Ising model on the centred rectangular lattice, with J₁, J₂, J₃, J₄ and h

The infinite centred rectangular lattice consists of the integer points (x, y) with x + y even, with metric R² = x² + 2y². Each site has a spin σ = ±1, and H = Σ J σᵢσⱼ − Σ h σᵢ, counting each pair once, with couplings labelled by symmetry class.

class | R² | example | pairs per site
1 | 3 | (0,0) to (1,1) | 2
2 | 4 | (0,0) to (2,0) | 1
3 | 8 | (0,0) to (0,2) | 1
4 | 11 | (0,0) to (3,1) | 2

Bound the ground-state energy per site, E₀, for (J₁, J₂, J₃, J₄, h) = (−3, 2, 2, 1, 2), (3, 1, −1, −2, 1), (3, −2, 2, −1, 1), (4, 3, 2, −1, 20), (4, 3, 3, 1, 15), (5, −5, 4, −3, 3), (4, 2, 1, −1, 1), (−10, 3, 2, 3, 3) and (−5, 3, −3, 2, 4).

With spatial averages M = ⟨σ⟩ and C = ⟨σᵢσⱼ⟩, the energy per site is E = 2J₁C₁ + J₂C₂ + J₃C₃ + 2J₄C₄ − hM. An inequality that holds in every state of a small cluster can be averaged over all the cluster's symmetry images. That makes it a linear constraint on these moments in any configuration, periodic or not. Below, a, b, c, … are the values on a cluster's sites, in order, and brackets give the classes of their pairs. Each step adds a constraint that the last optimum violates, and minimizes E again. The steps were picked from a wider search, with the final certificate known.

For (−3, 2, 2, 1, 2), E = −2M − 6C₁ + 2C₂ + 2C₃ + 2C₄. Term by term, E ≥ −14 at the moments (M, C₁, C₂, C₃, C₄) = (1, 1, −1, −1, −1).
On the pair a (0,0), b (3,1) [in class 4], L₁ = ⟨(1−a)(1−b)⟩ = 1 − 2M + C₄ ≥ 0. It was −2 at the last optimum; now linear programming gives E ≥ −12 at (0, 1, −1, −1, −1).
On the triangle a (0,0), b (1,1), c (0,2) [ab, bc in class 1; ac in 3], ⟨(a−b+c)²⟩ = 3 − 4C₁ + 2C₃ ≥ 1, as the sum is odd, so L₂ = 1 − 2C₁ + C₃ ≥ 0. It was −2; now E ≥ −8 at (0, 1, −1, 1, −1).
On (0,0), (2,0), (1,1) [ac, bc in 1; ab in 2], (a+b−c)² ≥ 1 gives L₃ = 1 − 2C₁ + C₂ ≥ 0. It was −2; now E ≥ −6 at (0, 0, −1, −1, −1).
On (0,0), (3,1), (0,2) [ac in 3; ab, bc in 4], (a+b+c)² ≥ 1 gives L₄ = 1 + C₃ + 2C₄ ≥ 0. It was −2; now E ≥ −5 at (1/2, 0, −1, −1, 0).
On (0,0), (2,0) [in class 2], L₅ = ⟨(1−a)(1−b)⟩ = 1 − 2M + C₂ ≥ 0. It was −1; now E ≥ −14/3 at (1/3, 1/3, −1/3, −1/3, −1/3).
The certificate is E + 14/3 = (2/3)L₁ + (4/3)L₂ + (5/3)L₃ + (2/3)L₄ + (1/3)L₅, in which no term is negative. From above, a search of periodic cells suggests σ = −1 only where x − y ≡ 0 mod 3 (3-site cell). Per cell 2 of 6, 2 of 3, 2 of 3 and 4 of 6 pairs are antiparallel, which matches the optimum, so E₀ = −14/3.
Relative to the ordering energy (a uniformly random configuration’s energy minus this one’s), 14/3, the gap went 200%, 157%, 71%, 29%, 7.1%, 0, and dropping one constraint reopens it to 29% (L₁), 50% (L₂), 71% (L₃), 29% (L₄) or 7.1% (L₅). For general couplings the multipliers are (2J₄ + h − 2J₁ − 2J₂ − 2J₃)/3 on L₁, (4J₃ + h − 2J₁ − 2J₂ − 4J₄)/6 on L₂, (2J₂ + 4J₄ − 4J₁ − 4J₃ − h)/6 on L₃, (2J₁ + 2J₂ + 2J₃ + 4J₄ − h)/6 on L₄ and (4J₁ + 4J₂ + 4J₃ − 4J₄ + h)/6 on L₅. Varying J₃ alone, the proof holds for 3/2 ≤ J₃ ≤ 3. Above 3 the structure is beaten by σ = −1 only where x − y ≡ 0 mod 4 (2-site cell), with moments (0, 0, −1, −1, 0).

For (3, 1, −1, −2, 1), E = −M + 6C₁ + C₂ − C₃ − 4C₄. With L₁ to L₅, E ≥ −12 at (0, −1, −1, 1, 1).
On the sites of L₃, (a+b+c)² ≥ 1 gives L₆ = 1 + 2C₁ + C₂ ≥ 0. It was −2; now E ≥ −11 at (1, −1, 1, 1, 1).
On (0,0), (1,1) [in class 1], L₇ = ⟨(1−a)(1−b)⟩ = 1 − 2M + C₁ ≥ 0. It was −2; now E ≥ −10 at (0, −1, 1, 1, 1).
On (−2,0), (0,0), (1,1) [bc in 1; ab in 2; ac in 4], (b+c−a)² ≥ 1 gives L₈ = 1 + C₁ − C₂ − C₄ ≥ 0. It was −2; now E ≥ −23/3 at (1/3, −1/3, −1/3, 1, 1).
The certificate is E + 23/3 = (13/6)L₆ + (1/2)L₇ + (7/6)L₈ + (1 − C₃) + (17/6)(1 − C₄). Take σ = −1 only where x ≡ 0 mod 3 (3-site cell). Per cell 4 of 6, 2 of 3, 0 of 3 and 0 of 6 pairs are antiparallel, which matches the optimum, so E₀ = −23/3.
Relative to the ordering energy, 23/3, the gap went 57%, 43%, 30%, 0, and dropping one constraint reopens it to 57% (L₆) or 30% (L₈). Dropping just L₇ costs nothing. The simpler choice of σ = −1 only where x ≡ 0 mod 2 (2-site cell) has moments (0, −1, 1, 1, −1), so the certificate's nonzero term is 1 − C₄ = 2, and it lies (17/6)·2 = 17/3 above the lower bound.

For (3, −2, 2, −1, 1), E = −M + 6C₁ − 2C₂ + 2C₃ − 2C₄. With L₁ to L₈, E ≥ −41/6 at (1/6, −2/3, 1/3, −1, 0).
On (0,0), (0,2) [in class 3], L₉ = ⟨(1−a)(1−b)⟩ = 1 − 2M + C₃ ≥ 0. It was −1/3; now E ≥ −20/3 at (0, −2/3, 1/3, −1, 0).
On the sites of L₂, (a+b+c)² ≥ 1 gives L₁₀ = 1 + 2C₁ + C₃ ≥ 0. It was −4/3; now E ≥ −13/3 at (1/3, −1/3, 1, −1/3, −1/3).
The certificate is E + 13/3 = (1/3)L₇ + 2L₈ + (1/6)L₉ + (11/6)L₁₀. Take σ = −1 only where y ≡ 0 mod 3 (3-site cell). Per cell 4 of 6, 0 of 3, 2 of 3 and 4 of 6 pairs are antiparallel, which matches the optimum, so E₀ = −13/3.
Relative to the ordering energy, 13/3, the gap went 58%, 54%, 0, and dropping one constraint reopens it to 6.2% (L₇), 85% (L₈), 3.8% (L₉) or 54% (L₁₀). For general couplings the multipliers are (2J₄ − J₂)/2 on L₄, (2J₁ − 2J₃ + 2J₄ + h)/3 on L₇, −J₂ on L₈, (4J₃ + h − 4J₁ − 4J₄)/6 on L₉ and (4J₁ + 3J₂ + 2J₃ − 2J₄ − h)/6 on L₁₀. Varying h alone, the proof holds for 0 ≤ h ≤ 12. Above 12 the structure is beaten by σ = +1 everywhere, with moments (1, 1, 1, 1, 1).

For (4, 3, 2, −1, 20), E = −20M + 8C₁ + 3C₂ + 2C₃ − 2C₄. With L₁ to L₁₀, E ≥ −13 at (1/3, −1/3, −1/3, −1/3, 1).
On the sites of L₄, (a−b+c)² ≥ 1 gives L₁₁ = 1 + C₃ − 2C₄ ≥ 0. It was −4/3; now E ≥ −35/3 at (1/3, −1/3, −1/3, −1/3, 1/3).
On the rhombus a (1,−1), b (0,0), c (2,0), d (1,1) [ab, ac, bd, cd in 1; bc in 2; ad in 3], ⟨(a+b+c+d−1)²⟩ = 5 − 8M + 8C₁ + 2C₂ + 2C₃ ≥ 1, so L₁₂ = 2 − 4M + 4C₁ + C₂ + C₃ ≥ 0. It was −4/3; now E ≥ −11 at (1/2, 0, 0, 0, 1/2).
The certificate is E + 11 = (5/2)L₅ + 6L₇ + (1/2)L₉ + L₁₁ + (1/2)L₁₂. Take σ = −1 only where 3x − y ≡ 0 mod 8 (4-site cell). Per cell 4 of 8, 2 of 4, 2 of 4 and 2 of 8 pairs are antiparallel, which matches the optimum, so E₀ = −11.
Relative to the ordering energy, 11, the gap went 18%, 6.1%, 0, and dropping one constraint reopens it to 18% (L₅), 23% (L₇), 3.6% (L₉), 9.1% (L₁₁) or 6.1% (L₁₂). As C₁ = −(1/4)L₅ − (1/4)L₉ + (1/4)L₁₂, any configuration within ε of E₀ has −(1/2)ε ≤ C₁ ≤ (1/2)ε.

For (4, 3, 3, 1, 15), E = −15M + 8C₁ + 3C₂ + 3C₃ + 2C₄. With L₁ to L₁₂, E ≥ −23/3 at (1/3, 0, −1/3, −1/3, −1/3).
On the parallelogram a (0,0), b (2,0), c (−1,1), d (1,1) [ac, ad, bd in 1; ab, cd in 2; bc in 4], ⟨(a+b+c+d−1)²⟩ = 5 − 8M + 6C₁ + 4C₂ + 2C₄ ≥ 1, so L₁₃ = 2 − 4M + 3C₁ + 2C₂ + C₄ ≥ 0. It was −1/3; now E ≥ −15/2 at (1/2, 0, 0, 0, 0).
The certificate is E + 15/2 = (3/2)L₁ + (3/8)L₅ + (11/8)L₉ + (13/8)L₁₂ + (1/2)L₁₃. Take σ = −1 only at (0,0), with periods (2,2), (2,−2) (4-site cell). Per cell 4 of 8, 2 of 4, 2 of 4 and 4 of 8 pairs are antiparallel, which matches the optimum, so E₀ = −15/2.
Relative to the ordering energy, 15/2, the gap went 2.2%, 0, and dropping one constraint reopens it to 5.5% (L₁), 9.3% (L₉), 11% (L₁₂) or 2.2% (L₁₃). Dropping just L₅ costs nothing. As C₃ = −L₁ − (5/4)L₅ + (7/4)L₉ − (3/4)L₁₂ + L₁₃, any configuration within ε of E₀ has −(10/3)ε ≤ C₃ ≤ 2ε.

For (5, −5, 4, −3, 3), E = −3M + 10C₁ − 5C₂ + 4C₃ − 6C₄. With L₁ to L₁₃, E ≥ −37/4 at (1/4, −1/4, 1/2, −1/2, 1/4).
On a (0,0), b (1,1), c (3,1), d (0,2) [ab, bd in 1; bc in 2; ad in 3; ac, cd in 4], ⟨(a+b−c+d−1)²⟩ = 5 − 4M + 4C₁ − 2C₂ + 2C₃ − 4C₄ ≥ 1, so L₁₄ = 2 − 2M + 2C₁ − C₂ + C₃ − 2C₄ ≥ 0. It was −1/2; now E ≥ −9 at (0, 0, 1, −1, 0).
The certificate is E + 9 = 3L₈ + 2L₁₀ + (3/2)L₁₄ + (1/2)(1 − C₂) + (1/2)(1 + C₃). Take σ = −1 only where y ≡ 0, 1 mod 4 (4-site cell). Per cell 4 of 8, 0 of 4, 4 of 4 and 4 of 8 pairs are antiparallel, which matches the optimum, so E₀ = −9.
Relative to the ordering energy, 9, the gap went 2.8%, 0, and dropping one constraint reopens it to 56% (L₈), 26% (L₁₀) or 2.8% (L₁₄). The simpler choice of σ = −1 only where y ≡ 0 mod 3 (3-site cell) has moments (1/3, −1/3, 1, −1/3, −1/3), so the certificate's nonzero term is 1 + C₃ = 2/3, and it lies (1/2)·(2/3) = 1/3 above the lower bound.

For (4, 2, 1, −1, 1), E = −M + 8C₁ + 2C₂ + C₃ − 2C₄. With L₁ to L₁₄, E ≥ −5 at (0, −1/2, 0, 0, 1/2).
The certificate is E + 5 = (11/4)L₆ + L₈ + (1/4)L₁₀ + (1/2)L₁₁ + (1/4)L₁₂. Take σ = −1 only where 3x − y ≡ 0, 2 mod 8 (4-site cell). Per cell 6 of 8, 2 of 4, 2 of 4 and 2 of 8 pairs are antiparallel, which matches the optimum, so E₀ = −5.
Relative to the ordering energy, 5, dropping one constraint reopens the gap to 110% (L₆), 20% (L₈), 6.7% (L₁₀) or 6.7% (L₁₁). Dropping just L₁₂ costs nothing. For general couplings the multipliers are (2J₁ + 2J₂ − 2J₃ − 2J₄ − h)/4 on L₆, (J₁ − J₂ − J₃ − J₄)/2 on L₈, (J₁ − J₂ + 3J₃ + 3J₄ − h)/4 on L₁₀, (J₂ + J₃ − J₁ − 3J₄)/4 on L₁₁ and h/4 on L₁₂. Varying h alone, the proof holds for 0 ≤ h ≤ 2. Above 2 the structure is beaten by σ = −1 only where x ≡ 0 mod 3 (3-site cell), with moments (1/3, −1/3, −1/3, 1, 1).

For (−10, 3, 2, 3, 3), E = −3M − 20C₁ + 3C₂ + 2C₃ + 6C₄. With L₁ to L₁₄, E ≥ −21 at (0, 1, 1, 1, −1).
On the sites of L₈, (a−b+c)² ≥ 1 gives L₁₅ = 1 − C₁ − C₂ + C₄ ≥ 0. It was −2; now E ≥ −55/4 at (1/4, 1/2, 0, 0, −1/2).
On the sites of L₁₄, ⟨(a−b+c+d−1)²⟩ = 5 − 4M − 4C₁ − 2C₂ + 2C₃ + 4C₄ ≥ 1, so L₁₆ = 2 − 2M − 2C₁ − C₂ + C₃ + 2C₄ ≥ 0. It was −1/2; now E ≥ −13 at (0, 1/2, 0, 0, −1/2).
The certificate is E + 13 = (1/4)L₂ + 7L₃ + (1/4)L₄ + (5/2)L₁₅ + (3/2)L₁₆. Take σ = −1 only where x − y ≡ 0, 2 mod 8 (4-site cell). Per cell 2 of 8, 2 of 4, 2 of 4 and 6 of 8 pairs are antiparallel, which matches the optimum, so E₀ = −13.
Relative to the ordering energy, 13, the gap went 62%, 5.8%, 0, and dropping one constraint reopens it to 2.6% (L₂), 108% (L₃), 2.6% (L₄), 38% (L₁₅) or 5.8% (L₁₆). As C₄ = −1/2 − (3/8)L₂ + (1/4)L₃ + (3/8)L₄ + (1/4)L₁₅, any configuration within ε of E₀ has −1/2 − (3/2)ε ≤ C₄ ≤ −1/2 + (3/2)ε.

For (−5, 3, −3, 2, 4), E = −4M − 10C₁ + 3C₂ − 3C₃ + 4C₄. With L₁ to L₁₆, E ≥ −34/3 at (0, 1/3, −1/3, 1, −1).
The certificate is E + 34/3 = 2L₁ + (13/3)L₃ + (4/3)L₁₅ + 3(1 − C₃) + (2/3)(1 + C₄). Take σ = −1 only where x ≡ 0, 1, 2 mod 6 (6-site cell). Per cell 4 of 12, 4 of 6, 0 of 6 and 12 of 12 pairs are antiparallel, which matches the optimum, so E₀ = −34/3.
Relative to the ordering energy, 34/3, dropping one constraint reopens the gap to 12% (L₁), 76% (L₃) or 5.9% (L₁₅). The simpler choice of σ = +1 everywhere has moments (1, 1, 1, 1, 1), so the certificate's nonzero term is 1 + C₄ = 2, and it lies (2/3)·2 = 4/3 above the lower bound.

The searches whose results were kept took 0.4 s.